Bounds on ground-state correlations in the t–J–V model on a branched chain with four sites per cell at n = 3/8

Spin-½ electrons move on an infinite one-dimensional lattice with sites A, B, C and D in each cell, and the operators c are projected so that no site is doubly occupied. Each cell's bonds, with the far end's cell offset in brackets, are of four types:
  α: A–C
  β: A–D
  γ: B–D
  δ: D–D(1)
Coordination numbers are 2 for A, 1 for B and C, and 4 for D.

  H = Σ_bonds [−t T_ij + V n_i n_j + J(S_i·S_j − (1/4) n_i n_j)],

with T_ij = Σ_σ (c†_iσ c_jσ + h.c.), n_i = n_i↑ + n_i↓ and S_i the spin at i. Here t = 1, V = 0.5 and J = 2. There are n = 3/8 electrons per site, or 3/2 per cell, and e is the ground-state energy per site. What can be proved about ⟨S(A0)·S(C0)⟩ and ⟨n(B0)⟩ and about other local means, in any ground state averaged over the translations and point symmetries of H? Sites are named by position, so B1 is site B of cell 1.

Bounds and proved ranges are rounded outwards (lower ends down, upper ends up). Percentages and ratios come from the printed numbers.

Averaging also over spin rotations changes none of the means bounded here. The state's expectation values (moments) have the given density, and obey four more kinds of constraint. Minimizing and maximizing a mean over all symmetric moments that do so is a semidefinite program, whose dual certifies the range.

Positivity: ⟨O†O⟩ ≥ 0 for every O on one bond, and for all linear combinations of the following. Operators are taken from windows: those of radius 0 to 4, counted in bonds, around the site C0 hold 1, 2, 3, 6 and 12 sites. The largest supplies c_i. That of radius 3 supplies S_i; n_i; c†_i c_j; c_i c_j; ñ_i c_j; S_i c_j; S_i S_j; S_i c_l; ñ_i c_l. Here a pair i, j is a bond; l is two bonds from i; ñ_i = n_i − 2/3. Adjoints and all spin components are included. Positivity is also imposed for all O on the sites A0 B0 C0 D0 and A0 B0 D0 D1. These involve 525 moments and give e ≥ −0.6901.

Energy: a ground state lies below every trial state. Uncorrelated sites, filled at random, have energy 0. A Fermi sea with one fixed spin direction on each site in a doubled cell (a net spin of 0.06 per site, densities that differ by up to 0.20 on equivalent sites) gives e ≤ −0.5109. Matrix-product states of bond dimension 16, 40 and 100 give e ≤ −0.6529, −0.6578 and −0.6589. So the moments' energy is held below −0.6589.

Stationarity: ⟨[H, O]⟩ = 0 for every number-conserving O. A search among O of low degree gave 23 independent equations with no new moments, raising the bound to −0.6880. Examples follow. We write S_ij = ½ c†_i σ c_j + h.c. (σ being the Pauli matrices).
O = Σ_σ c†_iσ c_jσ − h.c., with i = D0, j = A0, gives after merging equivalent terms
  −2⟨n(A0)⟩ + 2⟨n(D0)⟩ − ⟨T(A0,B0)⟩ + ⟨T(C0,D0)⟩ − 2⟨T(A0,D1)⟩ + 0.5⟨n(D0) T(A0,B0)⟩ + 2⟨S(B0)·S(A0,D0)⟩ − 2⟨S(D0)·S(A0,B0)⟩ − 0.5⟨n(A0) T(C0,D0)⟩ + 2⟨S(A0)·S(C0,D0)⟩ − 2⟨S(C0)·S(A0,D0)⟩ + ⟨n(D0) T(A0,D1)⟩ − 4⟨S(D0)·S(A0,D1)⟩ + 4⟨S(D1)·S(A0,D0)⟩ = 0.
From the best trial state's unrounded means these terms are about −0.97, 1.14, −0.43, 0.40, −0.45, 0.10, −0.15, 0.27, −0.07, −0.24, 0.15, 0.10, 0.46 and −0.31, which cancel to two decimals. Without stationarity, the moments found at the lowest and highest ⟨S(A0)·S(C0)⟩ make it −0.29 and −0.30.
O = Σ_σ c†_iσ c_jσ − h.c., with i = D0, j = B0, gives after merging equivalent terms
  −2⟨n(B0)⟩ + 2⟨n(D0)⟩ − ⟨T(A0,B0)⟩ − 2⟨T(B0,D1)⟩ + 0.5⟨n(D0) T(A0,B0)⟩ + 2⟨S(A0)·S(B0,D0)⟩ − 2⟨S(D0)·S(A0,B0)⟩ + ⟨n(D0) T(B0,D1)⟩ − 4⟨S(D0)·S(B0,D1)⟩ + 4⟨S(D1)·S(B0,D0)⟩ = 0.
From the best trial state's unrounded means these terms are about −0.38, 1.14, −0.43, −0.44, 0.10, −0.32, 0.27, 0.07, 0.29 and −0.30, which cancel to two decimals. Without stationarity, the moments found at the lowest and highest ⟨S(A0)·S(C0)⟩ make it −0.17 and −0.19.
O = Σ_σ c†_iσ c_jσ − h.c., with i = C0, j = A0, gives after merging equivalent terms
  −2⟨n(A0)⟩ + 2⟨n(C0)⟩ + ⟨T(C0,D0)⟩ − 0.5⟨n(A0) T(C0,D0)⟩ + 2⟨S(A0)·S(C0,D0)⟩ − 2⟨S(D0)·S(A0,C0)⟩ = 0.
From the best trial state's unrounded means these terms are about −0.97, 0.51, 0.40, −0.07, −0.24 and 0.37, which cancel to two decimals. Without stationarity, the moments found at the lowest and highest ⟨S(A0)·S(C0)⟩ make it 0.04 and 0.06.

Stability: the state is a ground state of H − μN for some chemical potential μ, so ⟨O†[H − μN, O]⟩ ≥ 0. This is imposed for linear combinations of one-site operators from the window of radius 3. Since μ is unknown, they have to conserve N. For Hermitian O it is the sum rule ⟨[O, [H, O]]⟩ ≥ 0:
  O = n(A0) gives ⟨T(A0,C0)⟩ + ⟨T(A0,D0)⟩ ≥ 0;
  O = Sᶻ(A0) gives 0.25⟨T(A0,C0)⟩ − (4/3)⟨S(A0)·S(C0)⟩ + 0.25⟨T(A0,D0)⟩ − (4/3)⟨S(A0)·S(D0)⟩ ≥ 0.

The table has the proved ranges as constraints are added, and then as some are weakened again.
constraints | ⟨S(A0)·S(C0)⟩ | ⟨n(B0)⟩ | seconds
single bonds and energy | −0.420 to 0.082 | 0.000 to 0.868 | <0.1
positivity and energy | −0.163 to 0.014 | 0.019 to 0.446 | 2
+ stationarity | −0.139 to 0.007 | 0.092 to 0.317 | 1
+ stability | −0.139 to 0.007 | 0.092 to 0.317 | 2
all four, with the mean-field ceiling −0.5109 | −0.366 to 0.062 | 0.037 to 0.749 | 1
no energy ceiling | −0.447 to 0.096 | 0.012 to 0.938 | 1
no energy ceiling and no stability | −0.447 to 0.150 | 0.012 to 0.942 | 1
For ⟨S(A0)·S(C0)⟩, stationarity narrows the range by 18%. With no ceiling it is 3.7 times as wide, and there stability cuts 9.0% of the range. For ⟨n(B0)⟩, stationarity narrows the range by 47%. With no ceiling it is 4.1 times as wide.

With all constraints, the proved ranges are these, beside uncertified values.
mean | bonds apart | proved range | best trial state | mean field
⟨n(B0)⟩ | 0 | 0.092 to 0.317 | 0.190 | 0.186
⟨n(A0)⟩ | 0 | 0.356 to 0.594 | 0.486 | 0.508
⟨n(D0)⟩ | 0 | 0.470 to 0.742 | 0.568 | 0.406
⟨n(C0)⟩ | 0 | 0.144 to 0.362 | 0.256 | 0.400
⟨T(A0,C0)⟩ | 1 | 0.289 to 0.833 | 0.619 | 0.889
⟨T(D0,D1)⟩ | 1 | 0.127 to 0.594 | 0.378 | 0.416
⟨T(A0,D0)⟩ | 1 | 0.268 to 0.694 | 0.528 | 0.239
⟨T(B0,D0)⟩ | 1 | 0.329 to 0.681 | 0.534 | 0.517
⟨S(A0)·S(C0)⟩ | 1 | −0.139 to 0.007 | −0.025 | 0.001
⟨S(A0)·S(D0)⟩ | 1 | −0.231 to −0.033 | −0.143 | −0.023
⟨S(D0)·S(D1)⟩ | 1 | −0.284 to −0.005 | −0.087 | 0.029
⟨S(B0)·S(D0)⟩ | 1 | −0.118 to 0.004 | −0.034 | 0.002
⟨n(D0) n(D1)⟩ | 1 | 0.126 to 0.566 | 0.296 | 0.115
⟨n(A0) n(C0)⟩ | 1 | 0.005 to 0.191 | 0.037 | 0.005
⟨n(A0) n(D0)⟩ | 1 | 0.138 to 0.348 | 0.233 | 0.182
⟨n(B0) n(D0)⟩ | 1 | 0.006 to 0.175 | 0.049 | 0.008

The sign of the spin correlation is antiferromagnetic for ⟨S(A0)·S(D0)⟩ and ⟨S(D0)·S(D1)⟩, and left open for ⟨S(A0)·S(C0)⟩ and ⟨S(B0)·S(D0)⟩. The ranges prove, for instance, ⟨n(A0)⟩ > ⟨n(B0)⟩, ⟨n(D0)⟩ > ⟨n(B0)⟩ and ⟨n(D0)⟩ > ⟨n(C0)⟩. They exclude the mean-field value of 7 of these means. The energy itself is known to 4.4% of the 0.6589 gained over the uncorrelated sites: −0.6880 ≤ e ≤ −0.6589.